Rydberg blockade on an 11-site patch of the triangular lattice, at detuning Δ = 4

11 atoms sit on a triangular grid of spacing 1 (dots are empty):
 .   1   2
   3   4
 5   6   7
   8   9
 .  10  11
A radius of 1.3 blockades 20 pairs: 1–2, 1–3, 1–4, 2–4, 3–4, 3–5, 3–6, 4–6, 4–7, 5–6, 5–8, 6–7, 6–8, 6–9, 7–9, 8–9, 8–10, 9–10, 9–11, 10–11. No such pair may be doubly excited. In units of half the Rabi frequency, H = −Σ σˣᵢ − Δk on the allowed configurations, where k counts excited atoms and Δ = 4. Bound the lowest energy E₀.

Bounds, including those on Hψ/ψ, ⟨k⟩ and the cliques' levels, are rounded outwards (lower ones down, upper ones up). Widths come from the printed bounds.

Keeping the blockade only inside the cliques {1,2,4}, {3}, {5,6,8}, {7}, {9,10,11} enlarges the space, which can only lower the energy. Each clique is then a superatom whose drive grows as √size, with lowest level −(4 + √(16 + 4×3))/2 > −4.646 and −(4 + √(16 + 4×1))/2 > −4.237, so E₀ ≥ −3×4.646 − 2×4.237 = −22.412.

Off-diagonal elements are ≤ 0, so E₀ ≥ min Hψ/ψ for any ψ > 0 (Barta). The N(k) configurations with k excitations leave at most F(k) atoms free to be excited. Take ψ = 2.04ᵏ. Then Hψ/ψ (last column) is lowest for an excited set that leaves the most free:
k | N | such a set | its free atoms | F | −k/2.04 − 4k − 2.04F ≥
0 | 1 | {} | {1…11} | 11 | −22.44
1 | 11 | {2} | {3,5…11} | 8 | −20.82
2 | 35 | {2,3} | {7…11} | 5 | −19.19
3 | 36 | {2,3,7} | {8,10,11} | 3 | −19.6
4 | 11 | {2,3,7,8} | {11} | 1 | −20.01
5 | 1 | {2,3,7,8,11} | {} | 0 | −22.46
So this ψ gives E₀ ≥ −22.46. From above, ψ = 8.5ᵏ weights the rows by N×72.25ᵏ, mostly k = 4 (13.1%) and k = 5 (86.3%). The unrounded weights give ⟨k⟩ ≥ 4.856, so E₀ ≤ −(4 + 2/8.5)⟨k⟩ ≤ −20.56.

Now let ψ be any function of k. Barta gives E₀ ≥ −21.31 if every ratio r(k) = ψ(k+1)/ψ(k) has F(k)r(k) ≤ 21.31 − 4k − k/r(k−1). Rounding each down:
  r(0) = 21.31/11 → 1.937
  r(1) = (21.31 − 4 − 1/1.937)/8 → 2.099
  r(2) = (21.31 − 8 − 2/2.099)/5 → 2.471
  r(3) = (21.31 − 12 − 3/2.471)/3 → 2.698
  r(4) = (21.31 − 16 − 4/2.698)/1 → 3.827
and finally 21.31 − 20 − 5/3.827 ≈ 0.0035 ≥ 0. This is a tridiagonal eigenproblem with squared off-diagonals (k+1)F(k) = 11, 16, 15, 12, 5. Rayleigh's upper bound replaces F(k) by its mean (k+1)N(k+1)/N(k), giving 11, 2²×35/11 ≈ 12.7, 3²×36/35 ≈ 9.26, 4²×11/36 ≈ 4.89, 5²×1/11 ≈ 2.27.

Or each excited atom brings its own factor:
atoms | neighbours | factor | true occupation ≈
2, 11 | 2: {1,4} | 3.76 | 0.95
1, 10 | 1: {2,3,4} | 0.58 | 0.0002
5 | 5: {3,6,8} | 0.61 | 0.0002
7 | 7: {4,6,9} | 3.8 | 0.95
3, 8 | 3: {1,4,5,6} | 3.76 | 0.95
4, 9 | 4: {1,2,3,6,7} | 0.26 | <0.0001
6 | 6: {3,4,5,7,8,9} | 0.17 | <0.0001
Of the 95 configurations, none is worse than the first of these three:
  {1,5,7,10} excited, none free: −16 − 2/0.58 − 1/0.61 − 1/3.8 ≥ −21.351
  {4,5,9} excited, none free: −12 − 2/0.26 − 1/0.61 ≥ −21.332
  {1,6,10} excited, none free: −12 − 2/0.58 − 1/0.17 ≥ −21.331
So E₀ ≥ −21.351, against −22.46 with one factor.

Barta's and Rayleigh's bounds, each optimized separately, with parameters counted after symmetry and widths relative to the 1.18233 that driving provably gains below −20:
  ψ(k), from the two tridiagonal eigenvalues (5 parameters): [−21.3074, −20.5756], 62%
  a factor per excited atom (7 parameters): [−21.3258, −21.1822], 12%
  × a function of k (11 parameters): [−21.1981, −21.1823], 1.3%
  × a factor per free atom (17 parameters): [−21.18283, −21.18233], 0.042%
  × pair factors at distance 2 in the blockade graph (25 parameters): [−21.18265, −21.18233], 0.027%
  eigenvector (all 95 configurations): [−21.18234, −21.18233]

Eigenvectors also give E₀ ≥ −20.0027 at Δ = 3.75 and −22.3693 at 4.25. By concavity in Δ, the ground state's ⟨k⟩ lies between 4(21.18233 − 20.0027) = 4.71852 and 4(22.3693 − 21.18233) = 4.74788. So a measurement finds the one maximum independent set with probability ≥ ⟨k⟩ − 4 ≥ 0.71852 (numerically 0.76).